Lower bounds from smaller clusters, for charges (−1, +2, +1, −2) of masses (3, 2, 1, 1) in a plane

Four point charges move in a continuous plane, with H = Σ pᵢ²/2mᵢ + Σᵢ<ⱼ qᵢqⱼ/rᵢⱼ and ħ = 1. Particles 1 to 4 have charges −1, +2, +1, −2 and masses 3, 2, 1, 1. E is the bottom of the spectrum, at zero total momentum. Labels such as 12 name groups of particles. Bound E by splitting H.

Bounds are rounded outwards (lower ones down, upper ones up). Gaps, and percentages of them, come from the printed numbers.

If H is split into pieces, E is at least the sum of their ground energies. An attraction −g/r with kinetic energy νk²/2, where the momentum k is conjugate to the separation, has the ground energy −2g²/ν. An isolated pair has ν = 1/mᵢ + 1/mⱼ:
attracting pairs | g | ν | energy alone
12 | 2 | 5/6 | −9.6
13 | 1 | 4/3 | −1.5
24 | 4 | 1.5 | −64/3
34 | 2 | 2 | −4

Drop the repulsions (14, 23) and divide each particle's kinetic energy equally among its attractions. Rounded down, the pairs get ν₁₂ = 5/12; ν₁₃ = 2/3; ν₂₄ = 0.75; ν₃₄ = 1, so E ≥ −2[4/(5/12) + 1/(2/3) + 16/0.75 + 4/1] ≥ −72.867. Better, particle 1 gives all to 12; 2 gives 0.56 to 12 and 0.44 to 24; 3 gives 0.33 to 13 and 0.67 to 34; 4 gives all to 24. Then ν₁₂ = 0.6133; ν₁₃ = 0.33; ν₂₄ = 1.22; ν₃₄ = 0.67, and E ≥ −2[4/0.6133 + 1/0.33 + 16/1.22 + 4/0.67] ≥ −57.275.

At zero total momentum p₁ can be eliminated, and any combination Σcₙpₙ with cⱼ − cᵢ = 1 (and c₁ = 0) is conjugate to the separation of i and j. A semidefinite program picks
k₁₂ = p₂ + 0.499p₃ + 0.753p₄, ν₁₂ = 0.71
k₁₃ = 0.199p₂ + p₃ + 0.261p₄, ν₁₃ = 0.562
k₂₄ = −0.253p₂ + 0.16p₃ + 0.747p₄, ν₂₄ = 1.401
k₃₄ = 0.095p₂ − 0.692p₃ + 0.308p₄, ν₃₄ = 1.163
To three decimals, Σνk² is 0.832p₂² + 1.332p₃² + 1.333p₄² + 0.666p₂·p₃ + 0.666p₂·p₄ + 0.666p₃·p₄, and twice the kinetic energy is 0.833p₂² + 1.333p₃² + 1.333p₄² + 0.667p₂·p₃ + 0.667p₂·p₄ + 0.667p₃·p₄. Unrounded, the latter minus the former is positive semidefinite. So E ≥ −2[4/0.71 + 1/0.562 + 16/1.401 + 4/1.163] ≥ −44.546.

A triple can also keep part of a repulsion. Each takes a positive part of the kinetic form, which fixes its three ν (rounded here, with their shares of the isolated values; the rest of each is spent in triples that lack that pair). Its energy is at least inf (hφ)/φ for its Hamiltonian h and any φ > 0 (Barta). Here log φ is a polynomial of 255 terms in compactified distances, and Bernstein expansions verify the infimum. With optimized shares:
123: potential −0.24/r₁₂ − 0.9/r₁₃ + 0.34/r₂₃, with ν₁₂ = 0.1532 (18%), ν₁₃ = 0.8267 (62%), ν₂₃ = 0.3574 (24%). Its pair 13 alone would have −1.960, and the triple is above −1.9856.
124: potential −1.76/r₁₂ − 2.68/r₂₄ + 1.98/r₁₄, with ν₁₂ = 0.6551 (79%), ν₂₄ = 0.9880 (66%), ν₁₄ = 0.6021 (45%). Its pair 24 alone would have −14.54, and the triple is above −14.8265.
134: potential −0.1/r₁₃ − 0.04/r₃₄ + 0.02/r₁₄, with ν₁₃ = 0.11160 (8.4%), ν₃₄ = 0.08564 (4.3%), ν₁₄ = 0.00450 (0.34%). Its pair 13 alone would have −0.1792, and the triple is above −0.2350, by a smaller φ of 107 terms.
234: potential −1.32/r₂₄ − 1.96/r₃₄ + 1.66/r₂₃, with ν₂₄ = 0.5109 (34%), ν₃₄ = 1.3364 (67%), ν₂₃ = 0.5014 (33%). Its pair 24 alone would have −6.821, and the triple is above −7.6620.
So E ≥ −1.9856 − 14.8265 − 0.2350 − 7.6620 ≥ −24.710.

From above, 200 correlated Gaussians give E ≤ −23.380, in ball arithmetic. Relative to that energy:
pieces | E ≥ | gap | seconds
pairs, equal shares | −72.867 | 212% | –
pairs, tuned shares | −57.275 | 145% | –
pairs, mixed momenta | −44.546 | 91% | 0.05
triples | −24.710 | 5.7% | 310
Thus −24.710 ≤ E ≤ −23.380, from the row for triples. Triples close 94% of the gap that pairs leave.

The rest is uncertified. The triples' own trial energies add up to −24.426, so up to about 21% of their gap comes from bounding them, and the rest from the splitting. With the repulsions dropped, the best triples would give about −43.4. In the Gaussian state the repulsion is 6.26 (14) and 4.28 (23), or 50% of the pairs' gap of 21.166. Each triple's mean in that state exceeds its bound. The last column is the loss, relative to |E|, of the best splitting without that triple and its copies.
triple | mean | excess, over all copies | loss without it
123 | −1.7056 | 0.2800 | 0.87%
124 | −14.4156 | 0.4109 | 37%
134 | −0.1824 | 0.0526 | under 0.5%
234 | −7.0773 | 0.5847 | 19%

The relaxations' optimal ⟨1/r⟩, beside the Gaussian state's:
pairs | coupling | pairs' optimum | triples' optimum | Gaussians
12 | −2 | 11.3 | 5.3 | 4.80
13 | −1 | 7.12 | 3.8 | 2.95
14 | +2 | dropped | 3.0 | 3.13
23 | +2 | dropped | 2.3 | 2.14
24 | −4 | 11.4 | 9.6 | 9.97
34 | −2 | 6.88 | 3.2 | 2.44